Two strictly correlated electrons in a harmonic dot

In the continuous plane, two electrons have the angle-averaged density ρ of oscillator orbitals of unit length. By radial nodes and angular momentum, the occupations are 6/5 in (0, 0) and 4/5 in (1, 0). Pairs at distance d repel with w = 1/d. V is the least mean repulsion of any plan, a joint distribution of the two positions with density ρ.

Bounds on the repulsion are rounded outwards (lower ones down, upper ones up). Gaps come from the printed numbers.

The distance is at most r₁ + r₂, with equality on opposite sides of the centre. Its mean is therefore at most ∫rρ ≈ 1.2·0.88623 + 0.8·1.5509 ≈ 2.3042, and as w is falling and convex, V ≥ w(∫rρ) ≥ 0.433. Placing the second electron at −r₁ gives V ≤ ∫ρ/(4r) ≤ 0.798. Convexity also makes it best to match small radii with large ones, since swapping partners brings two distances closer together whenever one pair has both larger radii. With N(r) the mean number within r, the optimal plan has N(r₁) = t and N(r₂) = 2 − t, for t uniform in (0, 1). The two radii meet at r = 1.03.

To bound its energy, cut t into K equal slices. Since w is convex, a pair's mean repulsion in a slice is at least w at its mean distance (Jensen), and at most the chord of w there, drawn across all distances that the positions' ranges allow (w at the least, if they are unbounded). For K = 5, with the chords from unrounded radii:
t | inner radius | outer radius | mean distance | repulsion ≥ | ≤
0 to 0.2 | 0 to 0.332 | 2.13 to ∞ | 0.2169 + 2.435 | 0.377 | 0.471
0.2 to 0.4 | 0.332 to 0.497 | 1.81 to 2.13 | 0.417 + 1.96 | 0.420 | 0.426
0.4 to 0.6 | 0.497 to 0.654 | 1.55 to 1.81 | 0.575 + 1.68 | 0.443 | 0.448
0.6 to 0.8 | 0.654 to 0.825 | 1.29 to 1.55 | 0.737 + 1.42 | 0.463 | 0.469
0.8 to 1 | 0.825 to 1.03 | 1.03 to 1.29 | 0.926 + 1.16 | 0.479 | 0.486

Averaging over the slices, with the last upper bound standing for V in gap/V:
K | V ≥ | V ≤ | gap/V | time
1 | 0.433 | 0.967 | 122% | <0.01 s
2 | 0.436 | 0.548 | 26% | <0.01 s
5 | 0.4364 | 0.4600 | 5.4% | 0.01 s
20 | 0.43742 | 0.44006 | 0.60% | 0.06 s
100 | 0.437483 | 0.437762 | 0.064% | 0.3 s
500 | 0.437491 | 0.437527 | 0.0082% | 1 s

The dual certificate is the Kantorovich potential u, with u′(r) = w′(r + f), where f is the partner's radius, and u(∞) = 0. Then u(r₁) + u(r₂) − w(d) is greatest on the plan, where it equals 0.860, so V = ∫ρu − 0.860. Uncertified values:
r | N(r) | f | w(r + f) | u(r) | u(f)
0.071 | 0.010 | 2.96 | 0.330 | 0.854 | 0.337
0.16 | 0.050 | 2.57 | 0.366 | 0.843 | 0.384
0.28 | 0.146 | 2.24 | 0.397 | 0.826 | 0.432
0.42 | 0.303 | 1.95 | 0.422 | 0.802 | 0.480
0.54 | 0.455 | 1.74 | 0.439 | 0.780 | 0.520
0.65 | 0.596 | 1.554 | 0.454 | 0.758 | 0.556
0.78 | 0.750 | 1.35 | 0.469 | 0.730 | 0.599
0.92 | 0.896 | 1.162 | 0.480 | 0.699 | 0.642
1.1 | 1.054 | 0.973 | 0.482 | 0.657 | 0.686
1.4 | 1.285 | 0.749 | 0.465 | 0.589 | 0.737
1.8 | 1.593 | 0.503 | 0.434 | 0.508 | 0.787
2.2 | 1.836 | 0.298 | 0.400 | 0.438 | 0.823